# A lower bound from local energies: 6 electrons in 5 orbitals of the molecule CC=C=N

The molecule C₃H₅N (SMILES CC=C=N, with its heavy atoms numbered from the left). Bond lengths in Å: C2–C3 1.30; C3–N 1.22. We keep 6 electrons in 5 atom-centred combinations of RHF/6-31G* orbitals, and freeze the other 24. They are 1 = sp(N), 2 = p(C3), 3 = p(N), 4 = p(C2), 5 = p′(C3). Only the Coulomb integrals (pp|qq) and the larger exchange integrals (pq|pq) are kept, and the mean field of the others is included in h.

H = Σ h_pq E_pq + ½ Σ (pq|rs) (E_pq E_rs − δ_qr E_ps), where E_pq = a†_p↑ a_q↑ + a†_p↓ a_q↓. It is defined by these rounded integrals, in units of 10 millihartree, with h_pq = h_qp and (pq|rs) = (qp|rs) = (rs|pq). Any others are zero.
h11 = −277, h22 = −223, h33 = −263, h44 = −167, h55 = −224, h14 = −5, h15 = 16, h23 = −20, h45 = −18
(11|11) = 78, (11|22) = 33, (11|33) = 64, (11|44) = 20, (11|55) = 34, (22|22) = 63, (22|33) = 37, (22|44) = 34, (22|55) = 56, (33|33) = 72, (33|44) = 21, (33|55) = 36, (44|44) = 60, (44|55) = 35, (55|55) = 63
(13|13) = 7, (25|25) = 3

Proved bounds are rounded outwards, and the gaps between them come from the printed numbers. Means, estimates and other approximate numbers below are rounded one at a time, so a list of them can miss its exact total in the last digit, and one that shows as zero may just be small. The bounds and gains that are used to compare choices come from unrounded coefficients, so a proof with rounded ones can differ from them. Choices that are combined are tuned again together, so their gains do not simply add.

The aim is to bound the lowest energy E with three up and three down electrons from below, using only a guess at the sizes of the ground state's amplitudes.

## A trial state

For an upper bound use a Gutzwiller state ψ. Start from the determinant with these molecular orbitals, given as unnormalized combinations of orbitals 1 to 5:
two electrons in each of (20, 0, 0, 3, −3), (0, 3, 4, 0, 0) and (0, 0, 0, 20, 13)
Expand it in occupations of the original orbitals, and multiply each term by g_p for every doubly occupied p, with g = (0.7, 0.7, 0.7, 0.55, 0.9).
Let z1 be the number of electrons in orbital 1 minus one, m1 its up electrons minus its down electrons, and so on. Summing exactly over the determinants of ψ gives, after rounding,
⟨z⟩ ≈ (0.89, −0.19, 0.19, 0.16, −0.05)
⟨z²⟩ ≈ (0.89, 0.36, 0.36, 0.36, 0.37)
The off-diagonal elements of h contribute −82.91 to its energy and the rest of H −819.21, both rounded up, so E ≤ −902.12.

## One square for each pair of determinants

Choose any positive number u_I for each determinant I. If H connects I and J by the element t, take the vector v = u_J |I⟩ ± u_I |J⟩, with the sign of t. The nonnegative operator |t| v v†/(u_I u_J) has that same element, and has |t| u_J/u_I and |t| u_I/u_J on its diagonal. Subtracting one of these for every such pair leaves a diagonal operator, with the values
e_I = H_II − Σ_J |H_IJ| u_J/u_I, summed over J ≠ I.
So E is at least the lowest of these local energies, which is Barta's inequality. The off-diagonal elements of H are the h_pq, for an electron that moves between p and q, and the exchange integrals (pq|pq), for two opposite spins that change places or a pair that moves. Measure the local energies from −842, the lowest H_II, and write a determinant by what each orbital holds.

Taking every u = 1 gives Gershgorin's bound.

The lowest local energies are those of these determinants, and of any with the same sum:
|2↑↓↓↑⟩: 0 − 2·20 − 2·18 − 16 − 5 = −97
|2↑↓↑↓⟩: 3 − 2·20 − 2·18 − 16 − 5 − 3 = −97
|2↑↓20⟩: 20 − 2·20 − 2·18 − 2·16 = −88
So E ≥ −842 − 97 = −939. The mean local energy, weighted by u², is about −13.84.
That mean is the energy of u itself when the signs are ignored, so no choice of u can give a bound above it.

## Improving the guess

Raising u for a determinant raises its own local energy and lowers its neighbours'. So u should grow where the local energy is lowest. Take u to be a product of factors g^f, like a Jastrow factor, where each f is a simple function of the occupations. These are the families to try:
- each orbital's charge: z1, z2, z3, z4, z5
- Gutzwiller factors: z1², z2², z3², z4², z5²
- spins across the strong hops: m1 m5, m2 m3, m4 m5
- charges across the strong hops: z1 z5, z2 z3, z4 z5
- both ends of a strong hop charged: z1² z5², z2² z3², z4² z5²
- other pairs of charges: z1 z2, z1 z3, z2 z4, z2 z5, z3 z5
- other coupled spins: m1 m3, m1 m4, m2 m5
A family is promising if it accounts for much of the variation in the local energy. So each round shows the share of its variance, weighted by u², that a least-squares fit gains from the family. But the bound depends only on the lowest local energies, so a family helps only if it tells those determinants from their neighbours. The last column is the lowest local energy with that family added, when all the g are tuned to make it highest (computed, not proved). We take the best by that column, for up to four rounds. After each choice we tune the g with a preference for values near 1, round them, and then adjust them in steps of 0.01 to raise the bound. That preference, as well as the rounding, can leave the bound below the value in the table.

## Round 1

| family | share of the variance | lowest local energy |
| --- | --- | --- |
| each orbital's charge | 62% | −84.8 |
| Gutzwiller factors | 16% | −79.5 |
| spins across the strong hops | 13% | −80.6 |
| charges across the strong hops | 16% | −81.7 |
| both ends of a strong hop charged | 6% | −85.3 |
| other pairs of charges | 25% | −97.0 |
| other coupled spins | 1% | −90.8 |

Take Gutzwiller factors. Tuning, rounding and adjusting the g gives
u = 1.22^(z1²) · 0.89^(z2²) · 0.88^(z3²) · 0.93^(z4²) · 0.95^(z5²)

The lowest local energies are those of these determinants, and of any with the same sum, where the ratios are shown rounded:
|2↑↓↑↓⟩: 3 − 36·0.8835 − 40·0.7832 − 16·0.7787 − 5·0.7623 − 3·1.0000 ≈ −79.40
|2↑↓20⟩: 20 − 36·1.132 − 40·0.783 − 32·0.863 ≈ −79.69
|↑02↓2⟩: 24 − 40·1.2768 − 16·1.2842 − 18·0.9789 − 10·1.1346 − 3·1.0000 ≈ −79.59
So E ≥ −842 − 79.69 = −921.69. The mean local energy, weighted by u², is about −16.34.

## Round 2

| family | share of the variance | lowest local energy |
| --- | --- | --- |
| each orbital's charge | 61% | −70.5 |
| spins across the strong hops | 8% | −79.5 |
| charges across the strong hops | 28% | −73.3 |
| both ends of a strong hop charged | 3% | −79.5 |
| other pairs of charges | 29% | −72.9 |
| other coupled spins | 2% | −79.5 |

Take each orbital's charge. Tuning, rounding and adjusting the g gives
u = 0.85^(z1²) · 0.88^(z2²) · 0.89^(z3²) · 0.72^(z4²) · 1.65^(z1) · 0.76^(z2) · 0.95^(z3) · 1.03^(z4) · 0.81^(z5)

The lowest local energies are those of these determinants, and of any with the same sum, where the ratios are shown rounded:
|2↑↓↓↑⟩: 0 − 20·0.9790 − 18·0.9156 − 20·0.6266 − 18·0.5662 − 16·0.5775 − 5·0.5288 ≈ −70.67
|2↑↓↑↓⟩: 3 − 20·0.9790 − 18·0.9156 − 20·0.6266 − 18·0.5662 − 16·0.5775 − 3·1.0000 − 5·0.5288 ≈ −70.67
|↑02↓2⟩: 24 − 40·1.02145 − 16·1.73148 − 18·0.91556 − 5·0.98039 − 3·0.88035 − 5·0.38204 ≈ −70.49
So E ≥ −842 − 70.67 = −912.67. The mean local energy, weighted by u², is about −35.37.

## Round 3

| family | share of the variance | lowest local energy |
| --- | --- | --- |
| spins across the strong hops | 31% | −70.5 |
| charges across the strong hops | 32% | −69.3 |
| both ends of a strong hop charged | 9% | −70.5 |
| other pairs of charges | 47% | −62.6 |
| other coupled spins | 7% | −70.5 |

Take other pairs of charges. Tuning, rounding and adjusting the g gives
u = 0.92^(z1²) · 0.86^(z2²) · 0.84^(z3²) · 0.75^(z4²) · 0.95^(z5²) · 2.29^(z1) · 0.55^(z2) · 1.09^(z3) · 0.95^(z4) · 0.77^(z5) · 1.17^(z1 z2) · 0.75^(z1 z3) · 1.11^(z2 z4) · 1.3^(z2 z5) · 1.23^(z3 z5)

The lowest local energies are those of these determinants, and of any with the same sum, where the ratios are shown rounded:
|2↑↓↓↑⟩: 0 − 20·0.9177 − 18·0.8791 − 20·0.5686 − 18·0.5775 − 16·0.3472 − 5·0.3382 ≈ −63.19
|2↑↓↑↓⟩: 3 − 20·0.9177 − 18·0.8791 − 20·0.5686 − 18·0.5775 − 16·0.3472 − 3·1.0000 − 5·0.3382 ≈ −63.19
|↑20↓2⟩: 140 − 40·2.5957 − 16·4.2510 − 18·1.0230 − 5·2.3376 − 5·0.2037 ≈ −62.96
So E ≥ −842 − 63.2 = −905.2. The mean local energy, weighted by u², is about −40.03.

## Round 4

| family | share of the variance | lowest local energy |
| --- | --- | --- |
| spins across the strong hops | 38% | −62.6 |
| charges across the strong hops | 0% | −62.6 |
| both ends of a strong hop charged | 2% | −62.6 |
| other coupled spins | 10% | −62.6 |

None of these beats the previous table's best by more than 2 millihartree, so stop.

## Where the slack is

The bound is about 3.08 below the upper bound. In ψ the squares account for 1.90 of that, and local energies above the lowest for 1.17. Rounding accounts for the remaining 0.01. A perfect u would give about −903.00 (computed, not proved), which is the lowest energy if every off-diagonal element of H is made negative. The rest of the way to E is the price of ignoring the signs, which can't all be favourable around every loop of moves.

## Result

So −905.20 ≤ E ≤ −902.12 is proved for this Hamiltonian. The window is 3.08 wide (about 31 millihartree). Diagonalizing in floating point gives E ≈ −902.98, which isn't part of the proof.

# The same method for 7 electrons in 6 orbitals of the cyanomethyl radical with its C2–N bond stretched to 1.60 Å

The cyanomethyl radical (C₂H₂N, SMILES [CH2]C#N, with its heavy atoms numbered from the left), with its C2–N bond stretched from 1.16 to 1.60 Å. It lies in the yz plane. Bond lengths in Å: C1–C2 1.35. We keep 7 electrons in 6 atom-centred combinations of ROHF/def2-SVP orbitals of the doublet, and freeze the other 14. They are 1 = s(N), 2 = px(C1), 3 = px(C2), 4 = py(C2), 5 = py(N), 6 = px(N). Only the Coulomb integrals (pp|qq) and the larger exchange integrals (pq|pq) are kept, and the mean field of the others is included in h.

H = Σ h_pq E_pq + ½ Σ (pq|rs) (E_pq E_rs − δ_qr E_ps), where E_pq = a†_p↑ a_q↑ + a†_p↓ a_q↓. It is defined by these rounded integrals, in units of 10 millihartree, with h_pq = h_qp and (pq|rs) = (qp|rs) = (rs|pq). Any others are zero.
h11 = −353, h22 = −171, h33 = −233, h44 = −231, h55 = −313, h66 = −319, h23 = −15, h26 = 3, h36 = −9, h45 = −11
(11|11) = 72, (11|22) = 16, (11|33) = 27, (11|44) = 27, (11|55) = 64, (11|66) = 66, (22|22) = 60, (22|33) = 33, (22|44) = 32, (22|55) = 18, (22|66) = 17, (33|33) = 62, (33|44) = 55, (33|55) = 29, (33|66) = 30, (44|44) = 60, (44|55) = 30, (44|66) = 30, (55|55) = 68, (55|66) = 62, (66|66) = 71
(15|15) = 12, (16|16) = 12, (34|34) = 3, (56|56) = 3

The aim is to bound the lowest energy E with four up and three down electrons from below, using only a guess at the sizes of the ground state's amplitudes.

## A trial state

For an upper bound use a Gutzwiller state ψ. Start from the determinant with these molecular orbitals, given as unnormalized combinations of orbitals 1 to 6:
two electrons in each of (1, 0, 0, 0, 0, 0), (0, 20, 13, 0, 0, 10) and (0, 0, 0, 3, 5, 0)
one up electron in (0, −10, −1, 0, 0, 20)
Expand it in occupations of the original orbitals, and multiply each term by g_p for every doubly occupied p, with g = (1, 0.4, 1, 0.55, 0.55, 0.25).
Summing exactly over the determinants of ψ gives, after rounding,
⟨z⟩ ≈ (1.00, 0.04, −0.03, −0.25, 0.25, −0.01)
⟨z²⟩ ≈ (1.00, 0.28, 0.30, 0.32, 0.32, 0.05)
The off-diagonal elements of h contribute −49.06 to its energy and the rest of H −1177.77, both rounded up, so E ≤ −1226.83.

## One square for each pair of determinants

The off-diagonal elements of H are the h_pq, for an electron that moves between p and q, and the exchange integrals (pq|pq), for two opposite spins that change places or a pair that moves. Measure the local energies from −1195, the lowest H_II, and write a determinant by what each orbital holds.

Taking every u = 1 gives Gershgorin's bound.

The lowest local energies are those of these determinants, and of any with the same sum:
|2↑↓↓↑↑⟩: 0 − 2·15 − 2·11 − 2·9 = −70
|2↑↓↑↓↑⟩: 6 − 2·15 − 2·11 − 2·9 − 2·3 = −70
|2↑2020⟩: 18 − 2·11 − 2·9 − 15 − 12 − 3·3 = −58
So E ≥ −1195 − 70 = −1265. The mean local energy, weighted by u², is about 44.27.

## Improving the guess

Take u to be a product of factors g^f, like a Jastrow factor, where each f is a simple function of the occupations. These are the families to try:
- each orbital's charge: z1, z2, z3, z4, z5, z6
- Gutzwiller factors: z1², z2², z3², z4², z5², z6²
- each orbital's spin: m1, m2, m3, m4, m5, m6
- spins across the strong hops: m2 m3, m3 m6, m4 m5
- charges across the strong hops: z2 z3, z3 z6, z4 z5
- both ends of a strong hop charged: z2² z3², z3² z6², z4² z5²
- other pairs of charges: z1 z5, z1 z6, z2 z4, z3 z4, z4 z6, z5 z6
- other coupled spins: m1 m5, m1 m6, m2 m6, m3 m4, m5 m6
The last column is the lowest local energy with that family added, when all the g are tuned to make it highest (computed, not proved).

## Round 1

| family | share of the variance | lowest local energy |
| --- | --- | --- |
| each orbital's charge | 74% | −70.0 |
| Gutzwiller factors | 14% | −55.1 |
| each orbital's spin | 0% | −62.5 |
| spins across the strong hops | 4% | −57.8 |
| charges across the strong hops | 12% | −59.4 |
| both ends of a strong hop charged | 6% | −58.1 |
| other pairs of charges | 23% | −70.0 |
| other coupled spins | 0% | −63.6 |

Take Gutzwiller factors. Tuning, rounding and adjusting the g gives
u = 0.6^(z2²) · 1.06^(z3²) · 0.63^(z4²) · 1.35^(z5²) · 0.91^(z6²)

The lowest local energies are those of these determinants, and of any with the same sum, where the ratios are shown rounded:
|2↑↓↑↓↑⟩: 6 − 30·0.6360 − 22·0.8505 − 18·0.9646 − 6·1.0000 ≈ −55.15
|220↓↑↑⟩: 23 − 30·1.572 − 22·0.851 − 9·0.858 − 3·1.517 ≈ −55.16
|220↑↓↑⟩: 26 − 30·1.572 − 22·0.851 − 9·0.858 − 3·1.517 − 3·1.000 ≈ −55.16
So E ≥ −1195 − 55.16 = −1250.16. The mean local energy, weighted by u², is about 34.52.

## Round 2

| family | share of the variance | lowest local energy |
| --- | --- | --- |
| each orbital's charge | 65% | −50.9 |
| each orbital's spin | 0% | −51.8 |
| spins across the strong hops | 2% | −51.5 |
| charges across the strong hops | 24% | −52.3 |
| both ends of a strong hop charged | 1% | −55.1 |
| other pairs of charges | 33% | −46.1 |
| other coupled spins | 0% | −51.8 |

Take other pairs of charges. Tuning, rounding and adjusting the g gives
u = 0.62^(z2²) · 1.07^(z3²) · 0.63^(z4²) · 1.03^(z5²) · 0.6^(z6²) · 1.24^(z1 z5) · 1.24^(z1 z6) · 0.8^(z2 z4) · 0.78^(z3 z4) · 0.9^(z4 z6) · 0.75^(z5 z6)

The lowest local energies are those of these determinants, and of any with the same sum, where the ratios are shown rounded:
|2↑↓↓↑↑⟩: 0 − 30·0.6634 − 11·0.8046 − 9·0.7961 − 11·0.5233 − 9·0.5177 ≈ −46.33
|2↑↓↑↓↑⟩: 6 − 30·0.6634 − 11·0.8046 − 9·0.7961 − 6·1.0000 − 11·0.5233 − 9·0.5177 ≈ −46.33
|2200↑2⟩: 44 − 30·1.546 − 18·1.449 − 11·1.623 ≈ −46.32
So E ≥ −1195 − 46.34 = −1241.34. The mean local energy, weighted by u², is about 26.96.

## Round 3

| family | share of the variance | lowest local energy |
| --- | --- | --- |
| each orbital's charge | 55% | −41.2 |
| each orbital's spin | 0% | −42.6 |
| spins across the strong hops | 1% | −41.3 |
| charges across the strong hops | 45% | −42.2 |
| both ends of a strong hop charged | 0% | −43.4 |
| other coupled spins | 0% | −42.8 |

Take each orbital's charge. Tuning, rounding and adjusting the g gives
u = 0.61^(z2²) · 1.02^(z3²) · 1.06^(z4²) · 0.57^(z5²) · 0.47^(z6²) · 0.53^(z1 z5) · 0.56^(z1 z6) · 1.55^(z2 z4) · 1.39^(z3 z4) · 1.13^(z4 z6) · 0.44^(z5 z6) · 2.16^(z1) · 0.69^(z2) · 0.63^(z3) · 0.54^(z4) · 1.39^(z5) · 1.43^(z6)

The lowest local energies are those of these determinants, and of any with the same sum, where the ratios are shown rounded:
|2↑↓↓↑↑⟩: 0 − 15·0.6815 − 11·0.8243 − 15·0.5681 − 9·0.6094 − 11·0.4429 − 9·0.3772 ≈ −41.56
|2↑↓↑↓↑⟩: 6 − 15·0.6815 − 11·0.8243 − 15·0.5681 − 6·1.0000 − 9·0.6094 − 11·0.4429 − 9·0.3772 ≈ −41.56
|2↑↓02↑⟩: 13 − 22·1.2132 − 15·0.6335 − 15·0.6111 − 9·0.6968 − 9·0.3298 ≈ −41.60
So E ≥ −1195 − 41.6 = −1236.6. The mean local energy, weighted by u², is about −13.01.

## Round 4

| family | share of the variance | lowest local energy |
| --- | --- | --- |
| each orbital's spin | 1% | −37.9 |
| spins across the strong hops | 8% | −37.4 |
| charges across the strong hops | 1% | −40.5 |
| both ends of a strong hop charged | 0% | −40.8 |
| other coupled spins | 1% | −38.8 |

Take spins across the strong hops. Tuning, rounding and adjusting the g gives
u = 0.84^(z2²) · 1.34^(z3²) · 1.28^(z4²) · 0.8^(z5²) · 0.54^(z6²) · 0.57^(z1 z5) · 0.65^(z1 z6) · 1.31^(z2 z4) · 1.16^(z3 z4) · 1.14^(z4 z6) · 0.51^(z5 z6) · 2.06^(z1) · 0.74^(z2) · 0.67^(z3) · 0.55^(z4) · 1.33^(z5) · 1.31^(z6) · 0.58^(m2 m3) · 0.85^(m3 m6) · 0.61^(m4 m5)

The lowest local energies are those of these determinants, and of any with the same sum, where the ratios are shown rounded:
|2↑↑↓↓↑⟩: 6 − 3·11.057 − 3·3.720 ≈ −38.33
|220↓↑↑⟩: 23 − 15·1.632 − 15·1.179 − 11·0.762 − 11·0.512 − 9·0.317 − 3·0.740 ≈ −38.25
|22002↑⟩: 45 − 22·1.31166 − 15·1.84258 − 15·1.33126 − 9·0.61102 − 3·0.43351 ≈ −38.26
So E ≥ −1195 − 38.34 = −1233.34. The mean local energy, weighted by u², is about −16.51.

## Where the slack is

The bound is about 6.51 below the upper bound. In ψ the squares account for 3.88 of that, and local energies above the lowest for 2.63. A perfect u would give about −1229.86 (computed, not proved), which is the lowest energy if every off-diagonal element of H is made negative. The rest of the way to E is the price of ignoring the signs, which can't all be favourable around every loop of moves.

## Result

So −1233.34 ≤ E ≤ −1226.83 is proved for this Hamiltonian. The window is 6.51 wide (about 65 millihartree). Diagonalizing in floating point gives E ≈ −1227.97, which isn't part of the proof.